The order of the levels of a donor with a Gaussian central cell

In the continuum in three dimensions, H = −½∇² + V(r) in atomic units, with V(r) = −1/r − 8e^(−0.25r²). A level's label starts with its number of radial nodes plus ℓ + 1. In what order do the lowest levels come, and how short a proof does each step have?

Bounds are rounded outwards (lower ones down, upper ones up), and each staircase's heights away from the curve that it bounds, sometimes with an extra margin. Gaps between levels come from the printed numbers.

At a fixed energy ε, w = √r times the radial function obeys w″ = Qw in the variable ln r, with Q = (ℓ + ½)² + 2r²(V − ε). By Sturm's theorem its zeros count the sector's levels below ε, and raising Q can only remove zeros. So a staircase above Q can prove that one level is below ε, and a staircase below Q that the next is above. The table lists consecutive levels from a validated integration, with the running number of states, not counting spin. It then gives the gap to the next level, between the middles of their intervals and relative to the lower one's binding energy, a separating ε, and the fewest steps found for the two staircases, with at most 60 each and round radii.

level | E between | states | gap | ε | steps
1s | −6.916 and −6.915 | 1 | 34% | −5.3 | 5 + 4
2p | −4.566 and −4.565 | 4 | 26% | −4 | 10 + 13
2s | −3.383 and −3.382 | 5 | 17% | −3 | 28 + 14
3d | −2.807 and −2.806 | 10 | 36% | −2.5 | 13 + 8
3p | −1.805 and −1.804 | 13 | 26% | −1.5 | 23 + 13
4f | −1.335 and −1.334 | 20 | 22% | −1.25 | 34 + 52
3s | −1.042 and −1.041 | 21 | 36% | −0.78 | 36 + 37
4d | −0.6617 and −0.6616 | 26 | 62% | −0.5 | 28 + 17
4p | −0.2536 and −0.2535 | 29 | – | – | –

Three of these pairs of staircases are written out below. On a step of height ±k², let a be k times its length in ln r. Then y = w′/w becomes k(y + k tanh a)/(k + y tanh a) for +k², and k(y − k tan a)/(k + y tan a) for −k². A finite first step starts w at y = k, and the last step adds a zero if it's entered with y < −k. A wall is an infinitely high step, which starts w at zero or ends the count. Each row gives the radius where a step ends, its height (proved in interval arithmetic), a, the new y and the zeros so far. The proof itself uses unrounded a and y.

For 2p < −4, Q = 2.25 − 2r + 8r² − 16r²e^(−0.25r²), and a staircase above Q must give at least one zero:
r | height | a | y | zeros
0.36 | 2.26 | – | 1.503 | 0
0.53 | 0.56 | 0.2894 | 1.095 | 0
0.68 | −0.75 | 0.2158 | 0.7085 | 0
0.81 | −2 | 0.2474 | 0.3118 | 0
0.97 | −3.03 | 0.3138 | −0.2391 | 0
1.4 | −4.06 | 0.7393 | −2.328 | 0
1.65 | −1.32 | 0.1888 | −4.158 | 0
1.95 | 5.26 | 0.3831 | −9.836 | 0
2.75 | 38.99 | 2.147 | 7.058 | 1
∞ | wall | – | – | 1

For 2s > −4, Q = 0.25 − 2r + 8r² − 16r²e^(−0.25r²), and a staircase below Q must give at most one zero:
r | height | a | y | zeros
0.046 | 0.14 | – | 0.3742 | 0
0.105 | −0.05 | 0.1845 | 0.2533 | 0
0.17 | −0.32 | 0.2726 | 0.08459 | 0
0.235 | −0.65 | 0.2610 | −0.1272 | 0
0.3 | −1.04 | 0.2490 | −0.3992 | 0
0.37 | −1.52 | 0.2586 | −0.7932 | 0
0.46 | −2.19 | 0.3222 | −1.568 | 0
0.61 | −3.42 | 0.5219 | −5.135 | 0
1.55 | −6.71 | 2.416 | −1.028 | 1
1.8 | −4.72 | 0.3249 | −2.093 | 1
2.05 | −0.5 | 0.09196 | −2.968 | 1
2.45 | 6.25 | 0.4456 | −3.819 | 1
∞ | 21.95 | – | k ≈ 4.685 | 1

For 3d < −2.5, Q = 6.25 − 2r + 5r² − 16r²e^(−0.25r²), and a staircase above Q must give at least one zero:
r | height | a | y | zeros
0.52 | 6.26 | – | 2.502 | 0
0.69 | 2.52 | 0.4490 | 1.906 | 0
0.83 | 0.49 | 0.1293 | 1.478 | 0
0.96 | −1.24 | 0.1620 | 1.065 | 0
1.1 | −2.77 | 0.2266 | 0.5938 | 0
1.25 | −4.2 | 0.2620 | 0.04107 | 0
1.65 | −5.35 | 0.6422 | −1.667 | 0
1.85 | −3.61 | 0.2174 | −2.588 | 0
2.05 | −0.35 | 0.06073 | −3.574 | 0
2.25 | 4.22 | 0.1912 | −4.747 | 0
2.6 | 14.9 | 0.5581 | −7.403 | 0
3.4 | 46.98 | 1.839 | 33.07 | 1
∞ | wall | – | – | 1

For 3p > −2.5, Q = 2.25 − 2r + 5r² − 16r²e^(−0.25r²), and a staircase below Q must give at most one zero:
r | height | a | y | zeros
0.31 | 0.6 | – | 0.7746 | 0
0.48 | −1.1 | 0.4586 | 0.1882 | 0
0.64 | −2.9 | 0.4899 | −0.6798 | 0
0.85 | −5.5 | 0.6655 | −3.263 | 0
1.95 | −10.1 | 2.639 | −0.9689 | 1
2.25 | −6.2 | 0.3563 | −2.217 | 1
2.65 | 0.2 | 0.07318 | −3.424 | 1
∞ | 12.6 | – | k ≈ 3.550 | 1

For 3p < −1.5, Q = 2.25 − 2r + 3r² − 16r²e^(−0.25r²), and a staircase above Q must give at least two zeros:
r | height | a | y | zeros
0.195 | 2.3 | – | 1.517 | 0
0.295 | 1.4 | 0.4898 | 1.298 | 0
0.38 | 0.6 | 0.1961 | 1.093 | 0
0.45 | −0.3 | 0.09261 | 0.8795 | 0
0.52 | −1.1 | 0.1516 | 0.6375 | 0
0.57 | −2 | 0.1298 | 0.4277 | 0
0.62 | −2.7 | 0.1382 | 0.1922 | 0
0.68 | −3.4 | 0.1703 | −0.1227 | 0
0.76 | −4.3 | 0.2306 | −0.6182 | 0
0.82 | −5.5 | 0.1782 | −1.093 | 0
0.9 | −6.4 | 0.2355 | −1.896 | 0
1 | −7.7 | 0.2924 | −3.438 | 0
1.45 | −9.2 | 1.127 | 7.092 | 1
1.9 | −14.1 | 1.015 | 0.2592 | 1
2.1 | −12.1 | 0.3481 | −0.9768 | 1
2.25 | −9.9 | 0.2171 | −1.794 | 1
2.4 | −7.1 | 0.1720 | −2.555 | 1
2.55 | −3.8 | 0.1182 | −3.300 | 1
2.75 | 1.2 | 0.08271 | −4.272 | 1
3 | 8.1 | 0.2476 | −5.633 | 1
3.4 | 19.9 | 0.5583 | −9.366 | 1
4.9 | 63.6 | 2.915 | 8.582 | 2
∞ | wall | – | – | 2

For 4f > −1.5, Q = 12.25 − 2r + 3r² − 16r²e^(−0.25r²), and a staircase below Q must give no zeros:
r | height | a | y | zeros
0.74 | 4.77 | – | 2.184 | 0
0.91 | 2.14 | 0.3025 | 1.817 | 0
1.05 | 0.06 | 0.03505 | 1.449 | 0
1.15 | −1.29 | 0.1033 | 1.176 | 0
1.25 | −2.48 | 0.1313 | 0.8809 | 0
1.4 | −3.89 | 0.2235 | 0.3927 | 0
1.95 | −4.95 | 0.7372 | −1.403 | 0
2.15 | −3.76 | 0.1893 | −2.060 | 0
2.35 | −1.47 | 0.1078 | −2.685 | 0
2.55 | 1.9 | 0.1126 | −3.237 | 0
2.8 | 6.18 | 0.2325 | −3.800 | 0
3.3 | 12.5 | 0.5809 | −4.456 | 0
∞ | 26.87 | – | k ≈ 5.184 | 0